Frustrating spins 1 on a centred octahedron

All 7 sites have spin s = 1. H = Σ J Sᵢ·Sⱼ over 18 bonds:
J = 1 on 1–4, 1–5, 2–5, 2–6, 3–4, 3–6, 4–7, 5–7, 6–7
J = x on 1–2, 1–3, 1–7, 2–3, 2–7, 3–7, 4–5, 4–6, 5–6
As x rises from 0, bound the first point x* at which the ground state's total spin changes.

Bounds are rounded outwards (lower ones down, upper ones up), and the intercepts and slopes of the states' lines are rounded up. Percentages come from the printed bounds.

Write H = A + xB. For x ≤ 0, Lieb–Mattis applies to the sublattices {1,2,3,7} and {4,5,6}, of spins 4×1 = 4 and 3×1 = 3, so S = 1. Let E be the lowest energy with S = 1, and F that of the other 7 sectors. Certified diagonalization (<0.1 s) gives, at x = 0:
S | multiplets | energy ≥ | slope ⟨B⟩ ≤
0 | 36 | −9.923 | 4.321
1 | 91 | −11.735 | 8.396
2 | 105 | −10.195 | 8.447
3 | 84 | −7.888 | 8.530
4 | 49 | −4.823 | 8.611
The 3 sectors left out have energy ≥ −1.006.

Split B into solvable pieces, with S(…) summing spins:
  0.5 S(1,2,3,7)² ≥ 0
  0.5 S(4,5,6)² ≥ 0
Subtract the squares' s(s+1) terms, 3.5×2 = 7. So B ≥ −7. By Weyl, F ≥ −10.195 − 7x while E's state at x = 0 gives E ≤ −11.734 + 8.396x, so x* ≥ 1.539/15.396 ≥ 0.0999.

E and F are concave, so they lie above their chords and below their states' lines ⟨A⟩ + x⟨B⟩. The spin holds while one of E's lines is under F's chords, and has changed once one of F's lines is under E's chords. A coarse scan first finds the spin changed at x = 0.5, so start there.
x = 0.5: E ≥ −8.029 with line −10.434 + 4.812x, and F ≥ −8.276 (S = 0) with line −8.543 + 0.536x.
  −11.734 + 8.396x minus F's chord is −1.539 at 0 and 0.74 at 0.5, so x* ≥ 0.5×1.539/2.279 ≥ 0.33.
  −8.543 + 0.536x minus E's chord is 3.192 at 0 and −0.246 at 0.5, so x* ≤ 0.5×3.192/3.438 ≤ 0.47.
x = 0.4: E ≥ −8.614 with line −11.265 + 6.629x, and F ≥ −8.438 (S = 0) with line −9.428 + 2.478x.
  [0, 0.4] is safe: at worst, at 0.4, −8.613 < −8.438.
  −11.265 + 6.629x minus F's chord is −0.1754 at 0.4 and 0.3255 at 0.5, so x* ≥ 0.4 + 0.1×0.1754/0.5009 ≥ 0.435.
  −9.428 + 2.478x minus E's chord is 0.1772 at 0.4 and −0.16 at 0.5, so x* ≤ 0.4 + 0.1×0.1772/0.3372 ≤ 0.453.
x = 0.46: E ≥ −8.2405 with line −10.8767 + 5.7312x, and F ≥ −8.3167 (S = 0) with line −8.9995 + 1.4844x.
  −10.8767 + 5.7312x minus F's chord is −0.14622 at 0.4 and 0.076352 at 0.46, so x* ≥ 0.4 + 0.06×0.14622/0.222572 ≥ 0.4394.
  −8.9995 + 1.4844x minus E's chord is 0.20826 at 0.4 and −0.076176 at 0.46, so x* ≤ 0.4 + 0.06×0.20826/0.284436 ≤ 0.4440.
x = 0.442: E ≥ −8.3466 with line −11.02 + 6.0488x, and F ≥ −8.3467 (S = 0) with line −9.1571 + 1.8338x.
  −11.02 + 6.0488x minus F's chord is −0.16248 at 0.4 and 0.0002696 at 0.442, so x* ≥ 0.4 + 0.042×0.16248/0.1627496 ≥ 0.4419.
  −9.1571 + 1.8338x minus E's chord is 0.0000396 at 0.442 and −0.073052 at 0.46, so x* ≤ 0.442 + 0.018×0.0000396/0.0730916 ≤ 0.4421.

So 0.4419 ≤ x* ≤ 0.4421. The width is 0.045% of the lower end, and Weyl's bound reached 23% of that end. To first order in x, S = 0 would cross at (−9.923 + 11.735)/(8.396 − 4.321) ≈ 0.445. Classical spins start to cant near 0.368. Further diagonalization finds a ground state with S = 0 at x = 0.443, 0.5, 1, 1.5, 2, 3, 5 and 10.